How much do the electrons of U¹⁵⁺ repel?

The uranium ion U¹⁵⁺ has 77 electrons and a fixed nucleus, with H = Σᵢ(−½∇ᵢ² − 92/rᵢ) + W (continuum, nonrelativistic, atomic units), where W sums 1/rᵢⱼ over 2926 pairs. Bound ⟨W⟩ and ⟨Σ1/rᵢ⟩ in an exact ground state, of energy E.

Bounds are rounded outwards (lower ones down, upper ones up). The gap and percentages come from the printed numbers.

The Hartree–Fock determinant [Xe] 4f¹⁴ 5d⁹ ²D gives E ≤ −25603. So for any number t, a lower bound L on H + tW gives, in the ground state, t⟨W⟩ ≥ L − E ≥ L + 25603. Smearing the 77 electrons to Gaussians of width s lowers their repulsion, and their difference from a screening charge (charges q shaped like exp(−r²/a²)) has a positive Coulomb energy. Dropping that square gives Onsager's inequality W ≥ Σᵢu(rᵢ) − D, with u(r) = maxₛ[Σq erf(r/√(a² + s²))/r − 1/(√(2π)s)] and D = ΣΣqq′/√(π(a² + a′²)). That leaves independent electrons, whose lowest levels we add up. At t = 0, (q, a) = (3.4, 0.022), (13.8, 0.078), (33.6, 0.24), (25.9, 0.6) gives D ≤ 9119.35 (the unrounded sum of self-energies near 210, 974, 1877, 446 and cross terms near 653, 535, 165, 2073, 667, 1520). At a few radii, with one term for each Gaussian and the smeared electron's self-energy last, adding the terms as rounded:

r | best s | u(r) | screened charge 92 − ru
0.01 | 0.012 | 145 + 196 + 158 + 49 − 33 = 515 | 86.9
0.03 | 0.017 | 99 + 186 + 157 + 49 − 23 = 468 | 78.0
0.1 | 0.036 | 34.0 + 124.2 + 147.8 + 48.2 − 11.1 = 343.1 | 57.7
0.3 | 0.083 | 11.3 + 46.0 + 101.4 + 44.6 − 4.8 = 198.5 | 32.5
1 | 0.32 | 3.40 + 13.80 + 33.59 + 24.93 − 1.25 = 74.47 | 17.5

Lower bounds on the filled levels of −½∇² − 92/r + u are 1s² −3732.44, 2s² −660.85, 2p⁶ −641.49, 3s² −176.14, 3p⁶ −166.31, 3d¹⁰ −147.45, 4s² −52.67, 4p⁶ −48.03, 4d¹⁰ −39.23, 4f¹⁴ −27.06, 5s² −19.21, 5p⁶ −17.33, 5d⁹ −13.94, so E ≥ −16892.68 − 9119.35 ≥ −26013. That gap, 410 or 1.6% of the upper bound's size, gets divided by t, so t can't be small, while a large t distorts the atom.

The ground state's kinetic energy is |E| (virial theorem), so rescaling it gives the sharper 2|E| − t⟨W⟩ ≤ 2√(|E||L|). As |E| − √(|E||L|) grows with |E| here, 25603 may stand for |E|. The table shows both versions.

t | L | ⟨W⟩, plain | ⟨W⟩, rescaled
−1 | −36734 | ≤ 11131 | ≤ 10130
−0.95 | −36102 | ≤ 11052 | ≤ 10105
−0.7 | −33086 | ≤ 10690 | ≤ 10006
−0.5 | −30853 | ≤ 10500 | ≤ 10011
−0.3 | −28787 | ≤ 10614 | ≤ 10303
−0.2 | −27817 | ≤ 11070 | ≤ 10841
−0.1 | −26892 | ≤ 12890 | ≤ 12732
0.07 | −25425 | ≥ 2542 | ≥ 2547
0.15 | −24785 | ≥ 5453 | ≥ 5497
0.2 | −24403 | ≥ 6000 | ≥ 6072
0.3 | −23693 | ≥ 6366 | ≥ 6490
0.5 | −22496 | ≥ 6214 | ≥ 6414
0.7 | −21566 | ≥ 5767 | ≥ 6014

At t = −0.7, with u and D multiplied by 0.3, (q, a) = (2.6, 0.019), (11.3, 0.061), (34.9, 0.17), (28.1, 0.36) gives 0.3D ≤ 3684.35 (the unrounded sum of self-energies near 42.6, 251, 857, 263 and cross terms near 156, 180, 68.6, 739, 294, 834) and, per electron, the lower bounds 1s² −4053.67, 2s² −914.37, 2p⁶ −907.49, 3s² −363.15, 3p⁶ −359.17, 3d¹⁰ −351.65, 4s² −187.19, 4p⁶ −184.90, 4d¹⁰ −180.58, 4f¹⁴ −174.69, 5s² −113.44, 5p⁶ −112.13, 5d⁹ −109.71, so H + tW ≥ −29401.13 − 3684.35 ≥ −33086. Hence ⟨W⟩ ≤ 2(25603 − √(25603 × 33086))/(−0.7) ≤ 10006.

At t = 0.3, with u and D multiplied by 1.3, (q, a) = (4.3, 0.025), (17.1, 0.098), (34.9, 0.33), (15.2, 1.1) gives 1.3D ≤ 9338.83 (the unrounded sum of self-energies near 384, 1547, 1914, 109 and cross terms near 1066, 665, 87.1, 2543, 345, 678) and, per electron, the lower bounds 1s² −3647.14, 2s² −599.46, 2p⁶ −575.93, 3s² −135.94, 3p⁶ −124.58, 3d¹⁰ −102.90, 4s² −26.56, 4p⁶ −21.81, 4d¹⁰ −13.06, 5s² −3.27, 5p⁶ −1.88, 4f¹⁴ −1.69, 6s² −0.08, 6p⁶ −0.02, 7s −0.02, so H + tW ≥ −14353.50 − 9338.83 ≥ −23693. Hence ⟨W⟩ ≥ 2(25603 − √(25603 × 23693))/0.3 ≥ 6490.

So 6490 ≤ ⟨W⟩ ≤ 10006, around the determinant's 8803. The width is 40% of that value and 8.6 times the energy gap, and rescaling removed 15% of the plain interval. The virial theorem also gives 92⟨Σ1/rᵢ⟩ = ⟨W⟩ + 2|E|, so ⟨Σ1/rᵢ⟩ is between (6490 + 51206)/92 ≥ 627 and (10006 + 52026)/92 ≤ 675. The determinant has 2 × 91.4 + 2 × 21.7 + 6 × 21.7 + 2 × 8.6 + 6 × 8.5 + 10 × 8.5 + 2 × 3.9 + 6 × 3.8 + 10 × 3.6 + 14 × 3.4 + 2 × 1.8 + 6 × 1.7 + 9 × 1.6 ≈ 652, subshell by subshell. The ratio of repulsion to nuclear attraction, ⟨W⟩/(⟨W⟩ + 2|E|), lies between 0.110 and 0.164.